Free energy of a spin-1 Heisenberg cluster on a wheel of 6 spokes

Quantum spins a, b, c, d, e, f, g of size 1 have H = ΣJ S·S′ = a·b + a·c + a·d + a·e + a·f + a·g + b·c + b·g + c·d + d·e + e·f + f·g. With ħ and Boltzmann's constant 1, bound F = −T ln Z at T = 3.

Bounds are rounded outwards (lower ones down, upper ones up), and the gaps between them come from the printed numbers.

There are 3⁷ = 2187 states. With X = S(S + 1) = 2, the means mₙ of Hⁿ over them are m₁ = 0, m₂ = ΣJ²XX′/3 = (12×2²)/3 = 16 and, with six triangles, abc, abg, acd, ade, aef and afg, m₃ = (2/3)ΣΠ(JX) − ΣJ³XX′/6 = (2/3)(6×8) − 48/6 = 24. Exact integer traces give the next ones as 2192/3, 27440/9, 1467944/27, 10084648/27.

Adding angular momenta, b·(a + c + g) ≥ −4, (a·c + a·d + c·d) ≥ −3, e·(a + d + f) ≥ −4 and (a·f + a·g + f·g) ≥ −3, so H ≥ −14. Parallel spins give the ceiling 12.

Z/2187 is the mean over the spectrum of φ(x) = exp(−(1/3)x), whose derivatives alternate in sign. A Gauss, Radau or Lobatto rule replaces the spectrum by a few weighted nodes with the same first K moments. It fixes none, one or both of those two ends as nodes, and the others are the roots of an orthogonal polynomial. By Hermite's remainder it overestimates Z if it has a node at −14, and otherwise underestimates it.
K = 2: Radau gives (4/53) φ(−14) + (49/53) φ(8/7) ≈ 8.026 + 0.632, so F ≥ −29.547.
   Radau gives (9/10) φ(−4/3) + (1/10) φ(12) ≈ 1.4037 + 0.0018, so F ≤ −24.092.
K = 3: Lobatto gives (110/3367) φ(−14) + 0.9015 φ(−7/19) + (201/3055) φ(12) ≈ 3.474 + 1.019 + 0.001, so F ≥ −27.580.
   Gauss, from the roots of 2x² − 3x − 32, gives 0.59214 φ((3 − √265)/4) + 0.4079 φ((3 + √265)/4) ≈ 1.7906 + 0.0818, so F ≤ −24.952.
K = 4: Radau, from the roots of 603x² − 2056x − 8332, gives 0.009492 φ(−14) + 0.68547 φ(−2.3847) + 0.3050 φ(5.794) ≈ 1.0094 + 1.5178 + 0.0442, so F ≥ −25.905.
   Radau, from the roots of 165x² + 246x − 1982, gives 0.429388 φ(−4.29057) + 0.5440 φ(2.800) + 0.02661 φ(12) ≈ 1.7946 + 0.2139 + 0.0005, so F ≤ −25.163.
K = 5: Lobatto, from the roots of 40371x² − 4814x − 508890, gives 0.003875 φ(−14) + 0.5231 φ(−3.491) + 0.4524 φ(3.611) + 0.02060 φ(12) ≈ 0.412 + 1.675 + 0.136 + 0.0004, so F ≥ −25.468.
   Gauss, from the roots of 987x³ − 3530x² − 39778x + 32792, gives 0.276484 φ(−5.26904) + 0.6011 φ(0.7820) + 0.1224 φ(8.064) ≈ 1.6012 + 0.4632 + 0.0083, so F ≤ −25.257.
K = 6: Radau, from the roots of x³ − 5.9603x² − 32.174x + 66.162, gives 0.0015321 φ(−14) + 0.36906 φ(−4.489) + 0.54187 φ(1.681) + 0.087536 φ(8.769) ≈ 0.163 + 1.648 + 0.309 + 0.005, so F ≥ −25.333.
   Radau, from the roots of x³ + 1.29479x² − 33.0393x − 25.2906, gives 0.17508 φ(−6.0589) + 0.56996 φ(−0.75615) + 0.2419 φ(5.520) + 0.01301 φ(12) ≈ 1.3193 + 0.7333 + 0.0384 + 0.0002, so F ≤ −25.284.

Twenty traces took 4 s. Gaps are relative to −T ln 2187 − F, which is 2.22 at the last row's midpoint, and K = 11 is skipped.
K | F ≥ | F ≤ | gap
6 | −25.333 | −25.284 | 2.2%
7 | −25.3007 | −25.2909 | 0.44%
8 | −25.2949 | −25.2928 | 0.095%
9 | −25.29347 | −25.29314 | 0.015%
10 | −25.293275 | −25.293217 | 0.0026%
12 | −25.2932300 | −25.2932288 | 5.4×10⁻⁵%
For the lower bound at K = 6, the bond-by-bond floor −24 gives −25.472, and the floor −9.90 from a certified diagonalization gives −25.310.

The susceptibility has χT = tr M²e^(−H/T)/Z, with M = ΣSᶻ. The same rules bound that trace, on the spectrum weighted by M², and it is divided by the opposite bound on Z. The mean of M² over all states is ΣX/3 = 14/3, that of M²H is (2/9)ΣJXX′ = 32/3, and higher powers of H give 976/9, 6208/9, 63968/9, 5159824/81. With K = 12:
T | F ≥ | F ≤ | χT ≥ | χT ≤
12 | −92.922 | −92.921 | 3.887 | 3.888
6 | −47.362 | −47.361 | 3.296 | 3.297
3 | −25.294 | −25.293 | 2.491 | 2.492
3/2 | −15.275 | −15.273 | 1.610 | 1.614
3/4 | −11.73 | −11.36 | 0.52 | 1.89